Effective mass along ∇x from the ground state's density, in an orthorhombic lattice with space group Pnc2

In the infinite continuum, H = −∇² + (∇²√ρ)/√ρ has ground state √ρ, where

ρ = 1 + 0.15 C₁ − 0.1 C₂ − 0.25 C₃ − 0.35 C₄
C₁ = cos x
C₂ = sin x sin y
C₃ = cos y cos z
C₄ = cos x cos y sin z

The coordinates are the phases of the reciprocal basis vectors, in which ∇² = ∂x² + 0.75∂y² + 1.25∂z². For small k along ∇x the lowest band is φ|k|². Bound φ = m/m*, which is also a mean-field condensate's superfluid fraction at this density.

Bounds are rounded outwards (lower ones down, upper ones up). Percentages come from the printed numbers.

For periodic u, the state √ρ exp(iκ(x + u)) has energy κ²J, where J = ⟨ρ|∇(x + u)|²⟩ is a mean over the cell. The best u is exact to order κ², so φ = min J. Subdividing the cell proves 0.41 ≤ ρ ≤ 1.59, so φ ≥ 0.41. By Cauchy–Schwarz, any conserved current also gives a lower bound. A uniform one gives φ ≥ 1/⟨1/ρ⟩ ≥ 0.95, and straight streamlines (Leggett) the mean of each line's harmonic mean, φ ≥ 0.96. At fixed x, ρ averages to 1 + 0.15 cos x, so the best u(x) gives the harmonic mean of that, φ ≤ 0.989.

Any u has a residual r = ∇·ρ∇(x + u), and correcting it would lower J by exactly ⟨r (−∇·ρ∇)⁻¹ r⟩. Replacing ρ there by its extremes puts the minimum between J − R/0.41 and J − R/1.59, where R = ⟨r (−∇²)⁻¹ r⟩. These 16 waves are needed, with −∇²f = tf:

wave | t | mean square
f₁ = sin x | 1 | 1/2
f₂ = cos x sin y | 1.75 | 1/4
f₃ = sin x cos y sin z | 3 | 1/8
f₄ = sin y | 0.75 | 1/2
f₅ = sin x cos y cos z | 3 | 1/8
f₆ = sin 2x | 4 | 1/2
f₇ = sin 2y sin z | 4.25 | 1/4
f₈ = cos 2x sin y | 4.75 | 1/4
f₉ = cos x sin 2y cos z | 5.25 | 1/8
f₁₀ = sin 2x cos y sin z | 6 | 1/8
f₁₁ = sin x sin 2z | 6 | 1/4
f₁₂ = sin 2x cos 2y | 7 | 1/4
f₁₃ = cos 2x sin 2y sin z | 8.25 | 1/8
f₁₄ = sin 2x cos 2z | 9 | 1/4
f₁₅ = sin x cos 2y sin 2z | 9 | 1/8
f₁₆ = sin 2x cos 2y cos 2z | 12 | 1/8

∇x·∇C₁ = −f₁, ∇x·∇C₂ = f₂, ∇x·∇C₃ = 0 and ∇x·∇C₄ = −f₃. So u = 0 has r = −0.15 f₁ − 0.1 f₂ + 0.35 f₃ and R = 0.15²×(1/2)/1 + 0.1²×(1/4)/1.75 + 0.35²×(1/8)/3 ≈ 0.01778, giving 0.956 ≤ φ ≤ 0.989, which gains nothing from below. Next vary u in f₁, f₂ and f₃.

−∇·(C₁∇f₁) = f₆
−∇·(C₂∇f₁) = −f₈
−∇·(C₃∇f₁) = f₅
−∇·(C₄∇f₁) = f₁₀
−∇·(C₁∇f₂) = (3/8) f₄ + (11/8) f₈
−∇·(C₂∇f₂) = (1/2) f₆ − (7/8) f₁₂
−∇·(C₃∇f₂) = (5/4) f₉
−∇·(C₄∇f₂) = (3/8) f₇ + (7/8) f₁₃
−∇·(C₁∇f₃) = 2 f₁₀
−∇·(C₂∇f₃) = (11/16) f₇ − (19/16) f₁₃
−∇·(C₃∇f₃) = (7/8) f₁₁ + (5/4) f₁₅
−∇·(C₄∇f₃) = (1/4) f₆ + (7/16) f₁₂ − (9/16) f₁₄ − (3/4) f₁₆

With coefficients c₁, c₂ and c₃, J = 1 + 0.15 c₁ + 0.05 c₂ − 0.0875 c₃ + 0.5 c₁² + 0.4375 c₂² + 0.375 c₃². Near its minimum, u = −0.15 f₁ − 0.06 f₂ + 0.12 f₃ has J ≈ 0.982225 and
r = 0.005 f₂ − 0.01 f₃ + 0.003375 f₄ − 0.0375 f₅ + 0.03 f₆ + 0.000375 f₇ + 0.027375 f₈ − 0.01875 f₉ − 0.0885 f₁₀ + 0.02625 f₁₁ + 0.023625 f₁₂ − 0.032625 f₁₃ − 0.023625 f₁₄ + 0.0375 f₁₅ − 0.0315 f₁₆.
Then R ≈ 0.000508 (its largest parts being 32% from f₁₀, 22% from f₆ and 12% from f₅), so 0.98098 ≤ φ ≤ 0.98191. The best u has the symmetry of ∇x·∇ρ, and all such waves up to a cutoff give:

symmetrized waves in u | J ≤ | φ ≥ | φ ≤ | width/(1 − φ) | time
5 with t ≤ 3 | 0.98216 | 0.98111 | 0.98189 | 4.3% | 0.9 ms
12 with t ≤ 5.25 | 0.98200 | 0.98131 | 0.98182 | 2.8% | 0.6 ms
32 with t ≤ 9 | 0.981715 | 0.981654 | 0.981699 | 0.25% | 0.9 ms
71 with t ≤ 16 | 0.9816888 | 0.9816831 | 0.9816874 | 0.023% | 1 ms
159 with t ≤ 27.75 | 0.98168617 | 0.98168591 | 0.98168610 | 0.0010% | 3 ms

So 1.01865555 ≤ m*/m ≤ 1.01865576. Second order in ρ − 1 gives 1 − 0.01778, which is provably too high, by about 2.9% of 1 − φ. Along ∇y, φ lies in [0.9889, 0.9890], so that direction is lighter. Along ∇z, φ lies in [0.9833, 0.9834], so that direction is lighter.

Changing the modulation gives:

ρ | second order | certified φ
1 + 0.075 C₁ − 0.05 C₂ − 0.125 C₃ − 0.175 C₄ | 0.9956 | [0.9955, 0.9956]
1 − 0.1 C₂ − 0.25 C₃ − 0.35 C₄ | 0.9935 | [0.9933, 0.9934]
1 + 0.15 C₁ − 0.25 C₃ − 0.35 C₄ | 0.9836 | [0.9831, 0.9832]
1 + 0.15 C₁ − 0.1 C₂ − 0.35 C₄ | 0.9822 | [0.9818, 0.9819]
1 + 0.15 C₁ − 0.1 C₂ − 0.25 C₃ | 0.9873 | [0.9871, 0.9872]